Foreseeing from small pieces where a 2-RDM bound needs help: one C–H σ bond and one C≡C bond of silylacetylene with its C1–C2 bond stretched to 1.70 Å

Silylacetylene (C₂H₄Si, SMILES C#C[SiH3], with its heavy atoms numbered from the left), with its C1–C2 bond stretched from 1.20 to 1.70 Å. Its heavy atoms lie along y. Bond lengths in Å: C1–H4 1.05. We keep 8 electrons in 8 localized RHF/def2-SVP orbitals, and freeze the other 22. Filled in the mean field: 1 = σ(C1–C2), 2 = σ(C1–H4), 3 = πx(C1–C2), 4 = πz(C1–C2). Empty: 5 = πx*(C1–C2), 6 = πz*(C1–C2), 7 = σ*(C1–H4), 8 = σ*(C1–C2).

H = Σ h_pq E_pq + ½ Σ (pq|rs)(E_pq E_rs − δ_qr E_ps), where E_pq = a_p†a_q + b_p†b_q, and a and b annihilate up and down electrons. Our bounds are for this finite model, defined by these rounded integrals, with h_pq = h_qp, (pq|rs) = (qp|rs) = (rs|pq) and all others zero. Repulsion integrals under 15 were replaced by their mean field. All energies are in millihartree.
h11 = −3696, h22 = −3533, h33 = −2920, h44 = −2920, h55 = −2987, h66 = −2987, h77 = −2509, h88 = −3089, h12 = −56, h17 = 101, h18 = −212, h27 = −415, h28 = 17, h35 = −255, h46 = −255, h78 = −91
(11|11) = 617, (11|22) = 356, (11|33) = 438, (11|44) = 438, (11|55) = 459, (11|66) = 459, (11|77) = 354, (11|88) = 610, (22|22) = 712, (22|33) = 334, (22|44) = 334, (22|55) = 387, (22|66) = 387, (22|77) = 654, (22|88) = 367, (33|33) = 397, (33|44) = 367, (33|55) = 422, (33|66) = 392, (33|77) = 318, (33|88) = 453, (44|44) = 397, (44|55) = 392, (44|66) = 422, (44|77) = 318, (44|88) = 453, (55|55) = 469, (55|66) = 432, (55|77) = 366, (55|88) = 494, (66|66) = 469, (66|77) = 366, (66|88) = 494, (77|77) = 666, (77|88) = 362, (88|88) = 653
(13|13) = 49, (14|14) = 49, (15|15) = 26, (16|16) = 26, (17|17) = 18, (18|18) = 158, (23|23) = 23, (24|24) = 23, (25|25) = 36, (26|26) = 36, (27|27) = 146, (28|28) = 15, (34|34) = 15, (35|35) = 147, (38|38) = 26, (46|46) = 147, (48|48) = 26, (56|56) = 19, (57|57) = 20, (58|58) = 40, (67|67) = 20, (68|68) = 40
(11|17) = −54, (11|18) = 16, (11|27) = 73, (11|28) = 27, (11|78) = −31, (22|12) = −16, (22|17) = 28, (22|18) = 98, (22|27) = 28, (22|28) = −55, (22|35) = 142, (22|46) = 142, (22|78) = −22, (33|17) = −20, (33|27) = 60, (44|17) = −20, (44|27) = 60, (55|17) = −18, (55|27) = 80, (55|78) = −19, (66|17) = −18, (66|27) = 80, (66|78) = −19, (77|12) = −17, (77|17) = 29, (77|18) = 97, (77|27) = −17, (77|28) = −45, (77|35) = 128, (77|46) = 128, (77|78) = −19, (88|17) = −49, (88|27) = 82, (88|28) = 26, (88|35) = −15, (88|46) = −15, (88|78) = −34
(12|18) = 16, (12|27) = 21, (13|23) = 15, (13|25) = 21, (13|58) = 40, (14|24) = 15, (14|26) = 21, (14|68) = 40, (15|38) = 25, (16|48) = 25, (17|27) = −22, (18|27) = 33, (18|35) = 117, (18|46) = 117, (18|78) = −23, (23|25) = 28, (23|57) = 18, (24|26) = 28, (24|67) = 18, (25|37) = 16, (25|57) = 24, (25|58) = 17, (26|47) = 16, (26|67) = 24, (26|68) = 17, (27|35) = 38, (27|46) = 38, (27|78) = −25, (34|56) = 15, (35|46) = 121

We want to raise a lower bound on the energy E of the lowest singlet. In a large molecule, trying every condition would be too slow. Can small pieces of it, as in the method of increments, tell us which to add? The variational 2-RDM (two-electron reduced density matrix) lower bound, or bootstrap, is a semidefinite program. Its unknowns are the one- and two-body moments (expectation values), and it minimizes ⟨H⟩ under conditions that the true state meets. The moments that it finds, the minimizer, need not be those of any state. They can be taken real, and averaged over spin rotations and the changes of orbitals' signs that leave H unchanged. We start with the sum rules ⟨N⟩ = 8, ⟨E_pq N⟩ = 8⟨E_pq⟩ and ⟨S²⟩ = 0, and with ⟨O†O⟩ ≥ 0 for every O that removes two electrons (the P condition), adds two (Q) or moves one (G). At each step we try several further conditions, and keep the cheapest that gains at least half as much as the best.

For orbital 1, say, α1 = a1†a1, β1 = b1†b1, α1′ = 1 − α1, n1 = E11, m1 = 2 − n1, S1 is its spin, and z1 and s1 project on zero and single occupation. A configuration lists the number of electrons in each orbital. The upper bound comes from a truncated configuration-interaction (CI) trial state, here CI with a fixed number of electrons in each group of orbitals (2 in {1,8}, 2 in {2,7}, 2 in {3,5}, 2 in {4,6}), at −15451.166. Its main configurations, with their weights rounded down, are 22220000 82.3%, 22022000 4.4%, 22200200 4.4%, 22111100 3.0%, 12121001 1.1%, 12210101 1.1%. We build several such states with the help of full CI, which is affordable here, and pick one with a small error. Full CI also guides the search, by showing how much is left to gain. Numbers are computed in floating point unless they are called proved. Proved bounds are rounded outwards. Unproved energies and gains can be off by 1 in their last digit, as we round them so that they add up. Working uses the printed numbers, an expectation value given without working uses the unrounded moments, and a 0 may be a small number rounded.

We group each empty orbital with the filled one with which it has the largest exchange integral (pq|pq), which gives {1,8}, {2,7}, {3,5} and {4,6}. A piece is a few of these groups, with the other orbitals frozen at their mean-field occupations. P, Q and G are exact for two electrons or two holes, so the error starts with pairs of groups. We compare them with the lowest singlet of each such piece that has two to four empty orbitals.
piece | filled orbitals | largest integral that excites both | gap
{1,2,7,8} | σ(C1–C2) and σ(C1–H4) | (18|27) = 33 | 0.394
{1,3,5,8} | σ(C1–C2) and πx(C1–C2) | (18|35) = 117 | 3.078
{1,4,6,8} | σ(C1–C2) and πz(C1–C2) | (18|46) = 117 | 3.078
{2,3,5,7} | σ(C1–H4) and πx(C1–C2) | (27|35) = 38 | 2.683
{2,4,6,7} | σ(C1–H4) and πz(C1–C2) | (27|46) = 38 | 2.683
{3,4,5,6} | πx(C1–C2) and πz(C1–C2) | (35|46) = 121 | 7.130
If these errors simply added, the whole bound's would be 19.046.

Step 1. P, Q and G give −15481.813, which leaves a gap of 30.647. We show a few of the moments, rounded, in units of 10⁻³. We mostly pick ones that differ a lot from the trial state's, or that a test below depends on.
moment | meaning | trial state | minimizer
z3 | πx(C1–C2) empty | 58 | 76
z4 | πz(C1–C2) empty | 58 | 76
S3·S4 | spin correlation of πx(C1–C2) and πz(C1–C2) | −11 | 26
S3·S6 | spin correlation of πx(C1–C2) and πz*(C1–C2) | 7 | −30
S4·S5 | spin correlation of πz(C1–C2) and πx*(C1–C2) | 7 | −30
E51E83 | electrons from σ(C1–C2) to πx*(C1–C2) and from πx(C1–C2) to σ*(C1–C2) | −39 | −79
E63E54 | electrons from πx(C1–C2) to πz*(C1–C2) and from πz(C1–C2) to πx*(C1–C2) | 66 | 366
Against the trial state, the minimizer changes the terms of H that move no electrons by +34.10. Among the others, it saves most on moving two electrons from πx(C1–C2) and πz(C1–C2) to πx*(C1–C2) and πz*(C1–C2) (−24.26), then two electrons from σ(C1–C2) and πx(C1–C2) to πx*(C1–C2) and σ*(C1–C2) (−7.64), then two electrons from σ(C1–C2) and πz(C1–C2) to πz*(C1–C2) and σ*(C1–C2) (−7.64).
With K = n5 + n6 + n7 + n8 electrons excited, ⟨K(K − 1)⟩/⟨K⟩ would be 1 for double excitations alone. It is 1.41 in the trial state and 2.14 in the minimizer, whose excitations come in larger bunches.

To find the numbered tests, we scan thousands of simple inequalities at the minimizer, and pick a few that it breaks, favouring short ones with a large estimated gain.

(1) The spin of πx(C1–C2) can't pair fully with πx*(C1–C2) and πz*(C1–C2) at once. They have spin j ≤ 1, and its product with a spin ½ is at least −(j + 1)/2. So S3·(S5 + S6) ≥ −s3.
⟨s3 + S3·S5 + S3·S6⟩ = 40 + (−24) + (−30) = −14, which is impossible. The trial state gives 30.

(2) The spin of πx(C1–C2) can couple to πz(C1–C2) only while that holds one electron, and S3·S4 is −¾ in a singlet and ¼ in a triplet. So S3·S4 ≤ ¼ s4.
⟨¼ s4 − S3·S4⟩ = ¼(40) − 26 = −16, which is impossible. The trial state gives 22.5.

Erdahl's T1 condition is ⟨O†O + OO†⟩ ≥ 0 for any sum O of products of three annihilators. The three-body terms cancel. T2 is like T1, but for products of a creator followed by two annihilators. Braces limit O to some orbitals. Doublet or quartet limits O to that spin. We can ask that a few orbitals have a positive reduced density matrix, with only the electron numbers and spins that the other orbitals can complete. Its higher moments are new unknowns, shared with any other condition on those orbitals.
A condition's cost is its number of Lagrange multipliers: one for an equation or inequality, and r(r + 1)/2 for each spin block with r rows, which makes 6304 for P, Q and G. Its gain is the rise in the bound when we add it and solve again. Its gain in its piece is defined in the same way, for the piece made of its own orbitals, with the conditions kept so far that lie there.
condition | cost | gain in its piece | gain
T1 on {1,2,7,8} | 220 | 0.381 | 1.558
T1 on {1,3,5,8} | 220 | 2.289 | 0.874
T1 on {1,4,6,8} | 220 | 2.289 | 0.874
quartet T2 on {2,3,5,7} | 300 | 2.656 | 1.327
quartet T2 on {3,4,5,6} | 300 | 1.506 | 2.779
density matrix of {2,4,6,7} | 945 | 2.683 | 3.228
We keep quartet T2 on {3,4,5,6}, and the gap falls to 27.868.

Step 2. The unit is now 10⁻⁴.
moment | meaning | trial state | minimizer
z2 | σ(C1–H4) empty | 57 | 138
m2n5 | holes in σ(C1–H4) times electrons in πx*(C1–C2) | 48 | 403
m2n6 | holes in σ(C1–H4) times electrons in πz*(C1–C2) | 48 | 403
E32E75 | electrons from σ(C1–H4) to πx(C1–C2) and from πx*(C1–C2) to σ*(C1–H4) | −345 | −504
E63E54 | electrons from πx(C1–C2) to πz*(C1–C2) and from πz(C1–C2) to πx*(C1–C2) | 658 | 2084
⟨K(K − 1)⟩/⟨K⟩ is 1.84, against 1.41 in the trial state.

The negative eigenvalues of the whole T1 matrix, over spin orbitals, add up to −5810 in those units, with most weight on products of the orbitals 256 (6%), 257 (5%), 267 (5%) and 348 (4%). Those of T2 add up to −28257, led by 3†26 (2%), 4†25 (2%), 3†27 (1%) and 4†27 (1%).

(3) This tests the amplitude for moving two electrons from σ(C1–H4) and πx*(C1–C2) to πx(C1–C2) and σ*(C1–H4) with the T2 operators u = b2†a2a7, v = b3†a2a5 and w = b6†a2a4, writing (u,v) for ⟨u†v + vu†⟩.
(u,u) = ⟨α2β2′α7 + α2′β2α7′⟩ = ⟨α2′ − α2′β2′ − α2′α7 + β2′α7⟩ = 148 − 138 − 139 + 136 = 7
(v,v) = ⟨α2β3′α5 + α2′β3α5′⟩ = ⟨α2′ − α2′β3′ − α2′α5 + β3′α5⟩ = 148 − 101 − 97 + 657 = 607
(w,w) = ⟨α2α4β6′ + α2′α4′β6⟩ = ⟨1 − α2′ − α4′ − β6 + α2′α4′ + α2′β6 + α4′β6⟩ = 10000 − 148 − 931 − 923 + 83 + 104 + 657 = 8842
(u,v) = ⟨−a7†b3†b2a5⟩ = 124
(u,w) = ⟨−a7†b6†b2a4⟩ = 406
(v,w) = ⟨−a5†b6†b3a4⟩ = 82
For O = 20u − 4v − w, (O,O) = 400(7) + 16(607) + 8842 − 160(124) − 40(406) + 8(82) = −14070, which is impossible. The trial state gives 9440.

(4) The spin of σ(C1–H4) can't pair fully with πx(C1–C2) and πz(C1–C2) at once. They have spin j ≤ 1. So S2·(S3 + S4) ≥ −s2.
⟨s2 + S2·S3 + S2·S4⟩ = 19 + (−28) + (−28) = −37, which is impossible. The trial state gives 17.

T2′ extends T2 by letting each of its two squares add its own single annihilators, on any of the same orbitals, to O.
condition | cost | gain in its piece | gain
T1 on {2,4,6,7} | 220 | 2.656 | 1.205
quartet T2 on {1,2,7,8} | 300 | 0.381 | 0.771
quartet T2 on {1,4,6,8} | 300 | 2.289 | 0.044
density matrix of {2,3,5,7} | 945 | 2.683 | 2.505
density matrix of {2,4,6,7} | 945 | 2.683 | 2.505
T1 on {1,3,4,5,6,8} | 2695 | 4.386 | 2.860
T2′ on {1,3,5,8} | 2928 | 2.912 | 0.640
We keep the density matrix of {2,3,5,7}, and the gap falls to 25.363.

Step 3.
moment | meaning | trial state | minimizer
m1n8 | holes in σ(C1–C2) times electrons in σ*(C1–C2) | 662 | 990
m2m4 | holes in σ(C1–H4) times holes in πz(C1–C2) | 48 | 368
m2n6 | holes in σ(C1–H4) times electrons in πz*(C1–C2) | 48 | 379
E87n6 | an electron from σ*(C1–H4) to σ*(C1–C2), times electrons in πz*(C1–C2) | 0 | 238
E63E54 | electrons from πx(C1–C2) to πz*(C1–C2) and from πz(C1–C2) to πx*(C1–C2) | 658 | 1847
⟨K(K − 1)⟩/⟨K⟩ is 1.78, against 1.41 in the trial state.

(5) This tests the amplitude for moving two electrons from σ(C1–C2) and πz*(C1–C2) to πz(C1–C2) and σ*(C1–C2) with the T2 operators u = b6†b1a8, v = b6†b1a7 and w = b4†a1b1.
(u,u) = ⟨β1β6′α8 + β1′β6α8′⟩ = ⟨α8 + β1′β6 − β1′α8 − β6α8⟩ = 324 + 83 − 222 − 175 = 10
(v,v) = ⟨β1β6′α7 + β1′β6α7′⟩ = ⟨α7 + β1′β6 − β1′α7 − β6α7⟩ = 133 + 83 − 70 − 98 = 48
(w,w) = ⟨α1β1β4′ + α1′β1′β4⟩ = ⟨β4′ + α1′β1′ − α1′β4′ − β1′β4′⟩ = 928 + 176 − 142 − 59 = 903
(u,v) = ⟨a8†a7 − a8†a7β1′ − a8†a7β6⟩ = 52 − 42 − 65 = −55
(u,w) = ⟨a8†b4†b6a1⟩ = 174
(v,w) = ⟨a7†b4†b6a1⟩ = 36
For O = 5u + 3v − w, (O,O) = 25(10) + 9(48) + 903 + 30(−55) − 10(174) − 6(36) = −2021, which is impossible. The trial state gives 2009.

From here on, if no candidate gains much, we also try T2′ on one or two pieces of three groups, which we pick by an estimate on the whole molecule.
condition | cost | gain in its piece | gain
T1 on {1,2,7,8} | 220 | 0.381 | 0.956
T1 on {1,4,6,8} | 220 | 2.289 | 0.338
quartet T2 on {2,4,6,7} | 300 | 2.656 | 0.698
density matrix of {3,4,5,6} | 945 | 5.624 | 1.721
T1 on {1,3,4,5,6,8} | 2695 | 4.386 | 2.866
T2′ on {1,3,5,8} | 2928 | 2.912 | 0.638
T2′ on {2,3,5,7} | 2928 | 0.000 | 0.000
quartet T2 on {1,2,3,5,7,8} | 4095 | 3.576 | 1.417
T2′ on {1,2,4,6,7,8} | 30201 | 7.750 | 6.470
T2′ on {1,3,4,5,6,8} | 30201 | 9.529 | 6.783
We keep T2′ on {1,3,4,5,6,8}, and the gap falls to 18.580.

Step 4.
moment | meaning | trial state | minimizer
m2n6 | holes in σ(C1–H4) times electrons in πz*(C1–C2) | 48 | 389
n6n7 | electrons in πz*(C1–C2) times electrons in σ*(C1–H4) | 48 | 376
E87 | an electron from σ*(C1–H4) to σ*(C1–C2) | 0 | 133
E62² | a pair from σ(C1–H4) to πz*(C1–C2) | 0 | −824
E63E54 | electrons from πx(C1–C2) to πz*(C1–C2) and from πz(C1–C2) to πx*(C1–C2) | 658 | 1255
Against the trial state, the minimizer changes the terms of H that move no electrons by +27.68. Among the others, it saves most on moving two electrons from πx(C1–C2) and πz(C1–C2) to πx*(C1–C2) and πz*(C1–C2) (−12.42), then an electron from σ*(C1–H4) to σ*(C1–C2) (−5.90), then a pair from σ(C1–H4) to σ*(C1–H4) (−4.60).
⟨K(K − 1)⟩/⟨K⟩ is 1.68, against 1.41 in the trial state.

The negative eigenvalues of T1 add up to −2262, led by 127 (7%), 267 (7%), 268 (7%) and 147 (5%). Those of T2 add up to −11100, led by 4†27 (2%), 6†47 (2%), 4†26 (2%) and 6†27 (2%).

(6) This tests the amplitude for moving a pair from σ(C1–H4) to πz*(C1–C2) with the T2 operators u = b6†b2a7, v = b7†b4a7 and w = a2†a6a7.
(u,u) = ⟨β2β6′α7 + β2′β6α7′⟩ = ⟨α7 + β2′β6 − β2′α7 − β6α7⟩ = 138 + 92 − 120 − 101 = 9
(v,v) = ⟨β4α7β7′ + β4′α7′β7⟩ = ⟨α7 − β4′α7 + β4′β7 − α7β7⟩ = 138 − 93 + 80 − 113 = 12
(w,w) = ⟨α2′α6α7 + α2α6′α7′⟩ = ⟨1 − α2′ − α6 − α7 + α2′α6 + α2′α7 + α6α7⟩ = 10000 − 140 − 878 − 138 + 92 + 120 + 87 = 9143
(u,v) = ⟨−b2†b7†b6b4⟩ = −1
(u,w) = ⟨a6†b6†b2a2⟩ = −412
(v,w) = ⟨a6†b7†b4a2⟩ = −348
For O = 13u + 11v + w, (O,O) = 169(9) + 121(12) + 9143 + 286(−1) + 26(−412) + 22(−348) = −6538, which is impossible. The trial state gives 8394.

condition | cost | gain in its piece | gain
T1 on {1,4,6,8} | 220 | 2.289 | 0.000
T1 on {2,3,5,7} | 220 | 0.000 | 0.000
T1 on {3,4,5,6} | 220 | 0.000 | 0.000
quartet T2 on {1,2,7,8} | 300 | 0.381 | 0.183
density matrix of {1,3,5,8} | 945 | 3.078 | 0.009
density matrix of {2,4,6,7} | 945 | 2.683 | 1.784
T1 on {2,3,4,5,6,7} | 2695 | 2.601 | 0.979
quartet T2 on {1,2,3,5,7,8} | 4095 | 3.576 | 1.008
T2′ on {1,2,4,6,7,8} | 30201 | 7.750 | 4.838
We keep T2′ on {1,2,4,6,7,8}, and the gap falls to 13.742.

At four of the four steps, a condition with the largest gain in its piece also gained most in the whole. These four additions cost 61647. Leaving out each addition in turn would lose 0.000, 1.162, 5.151 and 4.838. So quartet T2 on {3,4,5,6} could now be dropped. For comparison, P, Q and G would leave 16.881 with all of T1 at a cost of 15792, or 8.001 with all of T2′ at a cost of 164856.

For the conditions that we kept, the Lagrange multipliers write H as a constant plus terms with nonnegative expectation values (a sum-of-squares certificate, too long to print). Rounding them and the trial state, checking in exact arithmetic and rounding the result outwards proves −15464.909 ≤ E ≤ −15451.166.
Evaluating the certificate in the trial state shows where the remaining gap is, rounded so as to add up: 0.897 in P, 1.669 in Q, 3.294 in G, 0.778 in the density matrix of {2,3,5,7}, 3.202 in T2′ on {1,3,4,5,6,8} and 3.902 in T2′ on {1,2,4,6,7,8}. The other condition has under 0.001. Full CI gives −15456.226, so 5.060 of the gap is the trial state's own error.